Slowest relaxation of a stirred mixture of 3 species

N particles react by
2A ⇌ A + C, k = 3 forward, 2 back
A + B ⇌ A + C, k = 6 forward, 4 back
A + B ⇌ 2B, k = 1 forward, 1 back
A + B ⇌ 2C, k = 18 forward, 8 back
at rates k·nn′/N, or k·n(n − 1)/N for like reactants. Bound the master equation's least nonzero decay rate Δ, over all compositions, as N → ∞.

All bounds are rounded outwards (lower ones down, upper ones up). The percentage width comes from the printed bounds.

Write dp/dt = −Hp/N. Detailed balance holds at A:B:C = 2:2:3, so H is similar to a sum of positive terms hᵢⱼ, one for each pair of particles. Two particles: H = [[6,0,−2,0,0], [0,25,−4,−2,−16], [−6,−6,6,0,0], [0,−1,0,2,0], [0,−18,0,0,16]] on AA,AB,AC,BB,CC; and H = 0 on any other pair. So a pair term has norm at most 38.564.

Upper bounds. The fractions obey a′ = −3a² − 19ab + 2ac + b² + 8c², b′ = −23ab + 4ac − b² + 8c², c′ = 3a² + 42ab − 6ac − 16c². Near an equilibrium, linear observables are eigenfunctions up to an error of order 1/√N, so each nonzero eigenvalue x of the linearized dynamics is at least Δ. Its matrix is minus the Jacobian. For example, by composition A:B:C,
2:2:3 has [[44,34,−52], [34,50,−56], [−78,−84,108]]/7, x(7x² − 202x + 348) = 0, so Δ ≤ (101 − √7765)/7 ≤ 1.8402.

Lower bounds. H² sums products of pair terms that coincide (≥ 0), share one particle (T) or are disjoint (R ≥ 0). If T + tR ≥ κH for n particles and some fixed t, averaging over the n-subsets of N particles gives T + tR(n − 3)/(N − 3) ≥ κH(N − 2)/(n − 2). For large N the left side is at most H², so Δ ≥ κ/(n − 2). For n = 3, κ is the least generalized eigenvalue away from the zero mode. On the class of connected states on which H acts:
AAA,AAB,AAC,ABB,ABC,ACC,BBB,BBC,BCC,CCC: H = [[18,0,−4,0,0,0,0,0,0,0], [0,56,−8,−2,−2,−16,0,0,0,0], [−18,−12,18,0,0,−4,0,0,0,0], [0,−2,0,52,−4,0,−6,0,−16,0], [0,−6,0,−12,31,−8,0,−2,0,−48], [0,−36,−6,0,−6,28,0,0,0,0], [0,0,0,−2,0,0,6,0,0,0], [0,0,0,0,−1,0,0,2,0,0], [0,0,0,−36,0,0,0,0,16,0], [0,0,0,0,−18,0,0,0,0,48]], T = [[252,24,−96,0,0,16,0,0,0,0], [72,1898,−248,−162,−46,−640,12,4,32,96], [−432,−372,324,12,36,−40,0,0,0,0], [0,−162,8,1460,−204,48,−186,8,−432,192], [0,−138,72,−612,924,−128,36,−12,96,−1824], [108,−1440,−60,108,−96,744,0,0,0,0], [0,4,0,−62,4,0,30,0,16,0], [0,6,0,12,−6,0,0,0,0,0], [0,72,0,−972,72,0,108,0,288,0], [0,108,0,216,−684,0,0,0,0,1536]], κ = −2.942
That proves nothing.

Lower bounds on Δ as n grows. Knabe's version uses only the n-particle gap ε and the pair term's norm, and the other columns are κ/(n − 2):
n | largest matrix | gap ε of H ≥ | Knabe (ε − 38.564)/(n − 2) | t = 0 | t = 1 | t = 100 | seconds
3 | 10 | 2.104 | none | fails (≈ −2.9) | fails (≈ −2.9) | fails (≈ −2.9) | 0.02
4 | 15 | 5.004 | none | fails (≈ −0.75) | 0.412 | 1.70 | 0.02
5 | 21 | 6.882 | none | 0.286 | 1.31 | 1.813 | 0.02
7 | 36 | 10.56 | none | 1.20 | 1.53 | 1.828 | 0.03
10 | 66 | 16.07 | none | 1.46 | 1.64 | 1.8335 | 0.04
15 | 136 | 25.26 | none | 1.54 | 1.71 | 1.8363 | 0.1
25 | 351 | 43.65 | 0.221 | 1.59 | 1.768 | 1.8380 | 0.9

So 1.8380 ≤ Δ ≤ 1.8402, a width of 0.12% of the upper bound. A worst state (uncertified) at n = 25, t = 100 has mean composition 30:29:41%, against 29:29:43% (100% in all before rounding) for the best equilibrium above.